Counting the levels of a Navarro–Frenk–White halo

In the continuum in three dimensions, H = −½∇² + V(r) (ħ = 1, unit mass), with V(r) = −50 ln(1 + r)/r. For E = −18, −21 and −25, limit the number N(ℓ) of levels below E with angular momentum ℓ, and the total Σ(2ℓ + 1)N(ℓ).

Limits and their constants are rounded outwards to the digits shown (lower ones down, upper ones up), before being turned into whole counts. The tables' limits and the percentages come from the printed numbers.

In t = ln r, N(ℓ) counts the levels of −d²/dt² − q below −λ², where λ = ℓ + ½ and q = r²(E − V)/0.5. At E = −18, q = 100r ln(1 + r) − 36r², which peaks at r ≈ 2.9 and vanishes at 4.96. As q ≤ 91.96 ≤ 10.5², only ℓ ≤ 9 can count (Hardy). Each nodal interval needs its own share of ∫q₊^p dt, where q₊ = max(q, 0) (Bargmann for p = 1, otherwise Glaser–Martin–Grosse–Thirring):
∫q₊ dt ≈ 125.07, times 1/2, gives N ≤ 62.54/λ
∫q₊² dt ≈ 7914.6, times 3/16, gives N ≤ 1484/λ³
∫q₊⁴ dt ≈ 4.6696×10⁷, times 945/8192, gives N ≤ 5387000/λ⁷
∫√q₊ dt ≈ 19.473, times 2/π, gives N ≤ 12.40, as V is monotonic (Calogero–Cohn)
Solvable wells in t, with y ∝ r^b, give both limits. Morse's c + A(2y − y²) has ⌈(√A − √(λ² − c))/|b| − ½⌉ levels. Pöschl and Teller's c + Ay/(1 + y)² has ⌈(√(A + b²/4) − 2√(λ² − c))/b − ½⌉ levels. A negative count means none. Interval arithmetic proves:
(a) Aimed at ℓ = 6, y = (r/2.9)^(5/4) allows q ≥ −19.13 + 110(2y − y²), so N ≥ ⌈7.890 − 4√(λ² + 19.13)/5⌉.
(b) Aimed at ℓ = 0, y = (r/3.1)^(3/2) allows q ≥ −0.65 + 87(2y − y²), so N ≥ ⌈5.718 − 2√(λ² + 0.65)/3⌉.
(c) Aimed at ℓ = 6, y = (r/2.7)³ allows q ≤ 20.89 + 300y/(1 + y)², so N ≤ ⌈5.296 − 2√(λ² − 20.89)/3⌉ for λ² > 20.89.
(d) Aimed at ℓ = 0, y = r/2.7 allows q ≤ 94(2y − y²), so N ≤ ⌈9.196 − λ⌉.
The table has the three integral limits that depend on λ, which are to be rounded down, and the lettered ones, which are to be rounded up. Then come the range that all the limits prove, Calogero and Cohn's included, and the true N from a validated node count.
ℓ | p=1 | p=2 | p=4 | (a) | (b) | (c) | (d) | proved | N
0 | 125.1 | 11900 | 690000000 | 4.36 | 5.08 | none | 8.70 | 6–9 | 6
1 | 41.7 | 440 | 316000 | 4.19 | 4.58 | none | 7.70 | 5–8 | 5
2 | 25.1 | 94.98 | 8830 | 3.85 | 3.96 | none | 6.70 | 4–7 | 5
3 | 17.9 | 34.7 | 838 | 3.40 | 3.32 | none | 5.70 | 4–6 | 4
4 | 13.9 | 16.3 | 145 | 2.86 | 2.67 | none | 4.70 | 3–5 | 4
5 | 11.4 | 8.92 | 35.4 | 2.26 | 2.01 | 3.26 | 3.70 | 3–4 | 3
6 | 9.63 | 5.41 | 10.99 | 1.62 | 1.35 | 2.22 | 2.70 | 2–3 | 2
7 | 8.34 | 3.52 | 4.04 | 0.94 | 0.68 | 1.34 | 1.70 | 1–2 | 1
8 | 7.36 | 2.42 | 1.69 | 0.24 | 0.02 | 0.52 | 0.70 | 1 | 1
9 | 6.59 | 1.74 | 0.78 | −0.48 | −0.64 | −0.25 | −0.30 | 0 | 0
The total, 201, is bracketed by 6 + 15 + 20 + 28 + 27 + 33 + 26 + 15 + 17 = 187 and 9 + 24 + 35 + 42 + 45 + 44 + 39 + 30 + 17 = 285. For ℓ ≤ 9, Bargmann alone allows 1200, and all the integrals 515. Numerically, as λ rises from ½, N drops at λ ≈ 1.30, 2.98, 4.55, 6.05, 7.49 and 8.90. These have Σλ ≈ 31.27 and Σλ³ ≈ 1469, which are 50% and 99% of their Lieb–Thirring limits, 62.54 and 1484.

At E = −21, q = 100r ln(1 + r) − 42r², which peaks at r ≈ 2.2 and vanishes at 3.67. As q ≤ 52.62 ≤ 7.5², only ℓ ≤ 6 can count. The integrals are about 69.874, 2526.3, 4876500 and 14.424, so N ≤ 34.94/λ, 473.7/λ³, 562600/λ⁷ and 9.19.
(a) Aimed at ℓ = 4, y = (r/2.2)^(5/4) allows q ≥ −12.97 + 65(2y − y²), so N ≥ ⌈5.949 − 4√(λ² + 12.97)/5⌉.
(b) Aimed at ℓ = 0, y = (r/2.3)^(3/2) allows q ≥ −0.58 + 50(2y − y²), so N ≥ ⌈4.214 − 2√(λ² + 0.58)/3⌉.
(c) Aimed at ℓ = 4, y = (r/2)³ allows q ≤ 9.77 + 184y/(1 + y)², so N ≤ ⌈4.0492 − 2√(λ² − 9.77)/3⌉ for λ² > 9.77.
(d) Aimed at ℓ = 0, y = r/2.2 allows q ≤ 54(2y − y²), so N ≤ ⌈6.849 − λ⌉.
ℓ | p=1 | p=2 | p=4 | (a) | (b) | (c) | (d) | proved | N
0 | 69.9 | 3790 | 72100000 | 3.04 | 3.60 | none | 6.35 | 4–7 | 4
1 | 23.3 | 141 | 33000 | 2.82 | 3.09 | none | 5.35 | 4–6 | 4
2 | 13.98 | 30.4 | 922 | 2.44 | 2.47 | none | 4.35 | 3–5 | 3
3 | 9.99 | 11.1 | 87.5 | 1.93 | 1.82 | 2.9994 | 3.35 | 2–3 | 3
4 | 7.77 | 5.20 | 15.1 | 1.33 | 1.17 | 1.90 | 2.35 | 2 | 2
5 | 6.36 | 2.85 | 3.70 | 0.68 | 0.51 | 1.04 | 1.35 | 1–2 | 1
6 | 5.38 | 1.73 | 1.15 | 0.004 | −0.15 | 0.25 | 0.35 | 1 | 1
The total, 94, is bracketed by 4 + 12 + 15 + 14 + 18 + 11 + 13 = 87 and 7 + 18 + 25 + 21 + 18 + 22 + 13 = 124.

At E = −25, q = 50r(2 ln(1 + r) − r), which peaks at r ≈ 1.5 and vanishes at 2.51. As q ≤ 24.98 ≤ 5.5², only ℓ ≤ 4 can count. The integrals are about 32.219, 551.71, 239693 and 9.6918, so N ≤ 16.11/λ, 103.5/λ³, 27660/λ⁷ and 6.17.
(a) Aimed at ℓ = 3, y = (r/1.5)^(5/4) allows q ≥ −7.63 + 32(2y − y²), so N ≥ ⌈4.025 − 4√(λ² + 7.63)/5⌉.
(b) Aimed at ℓ = 0, y = (r/1.5)^(3/2) allows q ≥ −0.74 + 24(2y − y²), so N ≥ ⌈2.765 − 2√(λ² + 0.74)/3⌉.
(c) Aimed at ℓ = 3, y = (r/1.4)⁴ allows q ≤ 8.51 + 76y/(1 + y)², so N ≤ ⌈1.737 − √(λ² − 8.51)/2⌉ for λ² > 8.51.
(d) Aimed at ℓ = 0, y = (r/1.1)^(5/2) allows q ≤ 0.12 + 136y/(1 + y)², so N ≤ ⌈4.192 − 4√(λ² − 0.12)/5⌉.
ℓ | p=1 | p=2 | p=4 | (a) | (b) | (c) | (d) | proved | N
0 | 32.3 | 828 | 3550000 | 1.77 | 2.10 | none | 3.91 | 3–4 | 3
1 | 10.8 | 30.7 | 1620 | 1.51 | 1.61 | none | 3.03 | 2–4 | 2
2 | 6.45 | 6.63 | 45.4 | 1.04 | 1.002 | none | 2.22 | 2–3 | 2
3 | 4.61 | 2.42 | 4.30 | 0.45 | 0.36 | 0.78 | 1.41 | 1 | 1
4 | 3.58 | 1.14 | 0.75 | −0.20 | −0.29 | 0.03 | 0.61 | 0 | 0
The total, 26, is bracketed by 3 + 6 + 10 + 7 = 26 and 4 + 12 + 15 + 7 = 38.